Stability against breakup of d p d̄ K⁻

Four point charges move in continuous three-dimensional space, with H = Σ pᵢ²/2mᵢ + Σᵢ<ⱼ qᵢqⱼ/rᵢⱼ and ħ = 1. Particles 1 to 4 are d, d̄, p, K⁻, with charges +1, −1, +1, −1 and masses 17.75, 17.75, 8.88, 4.672 in muon masses, so that energies are in muonic hartree. Only Coulomb forces act, and nothing decays. E is the bottom of the spectrum, at zero total momentum. Labels such as 12 name groups of particles. Is there a bound state, and by how much?

All bounds are rounded outwards (lower ones down, upper ones up). Percentages come from the printed numbers and, except the first trial function's, are rounded down.

By the HVZ theorem the continuum starts at the lowest breakup into two fragments. A trial energy proves binding only against lower bounds on those. A fragment with no attraction counts as 0, and a pair with attraction −g/r and ν = 1/mᵢ + 1/mⱼ has −g²/(2ν). Triples are bounded below by a verified local energy (Barta) or by their pairs. Upper bounds come from Gaussians or from their own breakups. Rounded outwards:
12 (d d̄): g = 1, ν = 1/17.75 + 1/17.75, energy −4.4375
14 (d K⁻): g = 1, ν = 1/17.75 + 1/4.672, energy [−1.84926, −1.84925]
23 (d̄ p): g = 1, ν = 1/17.75 + 1/8.88, energy [−2.95945, −2.95944]
34 (p K⁻): g = 1, ν = 1/8.88 + 1/4.672, energy [−1.53068, −1.53067]
123 (d d̄ p): [−4.44432, −4.43750], not shown to be below its pair 12
124 (d d̄ K⁻): [−4.44488, −4.43750], not shown to be below its pair 12
134 (d p K⁻): [−1.87090, −1.85846], at least 0.49% below its pair 14
234 (d̄ p K⁻): [−2.96432, −2.95944], not shown to be below its pair 23

The breakups are:
fragments | their charges | energy
12 + 34 | 0, 0 | [−5.96818, −5.96817]
14 + 23 | 0, 0 | [−4.80871, −4.80869]
124 + 3 | −1, +1 | [−4.44488, −4.43750]
123 + 4 | +1, −1 | [−4.44432, −4.43750]
234 + 1 | −1, +1 | [−2.96432, −2.95944]
134 + 2 | +1, −1 | [−1.87090, −1.85846]
13 + 24 | +2, −2 | 0
The lowest is 12 + 34.

A first trial function is exp(−Σ aᵢⱼrᵢⱼ²), with a₁₂ = 22, a₁₄ = 0.026, a₂₃ = 0.067, a₃₄ = 2.6 and the rest zero. Its kinetic energy is (3/2)Σaν ≈ (3/2)(22 × 0.1127 + 0.026 × 0.2704 + 0.067 × 0.1690 + 2.6 × 0.3267) ≈ 5.02. Each ⟨1/r⟩ is √(8/(πΩ)), where Ω is the pair's resistance in a network of conductances aᵢⱼ: Ω₁₂ = 0.04542, Ω₁₃ = 10.81, Ω₁₄ = 10.97, Ω₂₃ = 10.79, Ω₂₄ = 10.95, Ω₃₄ = 0.3819. The potential energy is −7.488 + 0.4854 − 0.4818 − 0.4858 + 0.4822 − 2.582 ≈ −10.07. The total, about −5.05, is 15% short of −5.96818.

Sums of such Gaussians, with every aᵢⱼ locally optimized as a random search adds terms, under a growing cap on their widths, give in ball arithmetic the upper bounds U. Margins are relative, and rounded down.
Gaussians | U | margin below −5.96818 | seconds
1 | −5.047 | −15.5% | 0.2
3 | −5.768 | −3.36% | 0.5
8 | −5.943 | −0.422% | 1.5
20 | −5.96445 | −0.0625% | 3.4
60 | −5.96747 | −0.0119% | 6.9
200 | −5.96785 | −0.00553% | 22
With one Gaussian, this search didn't improve on the function above.

The best U stays 3.2×10⁻⁴ above the fragments' upper bound, with ⟨r₂₄⟩ = 18 in the last trial state. So no binding is found, though these bounds don't exclude it. A separate splitting of H into triples gives E ≥ −6.406, so the binding energy is at most 0.438.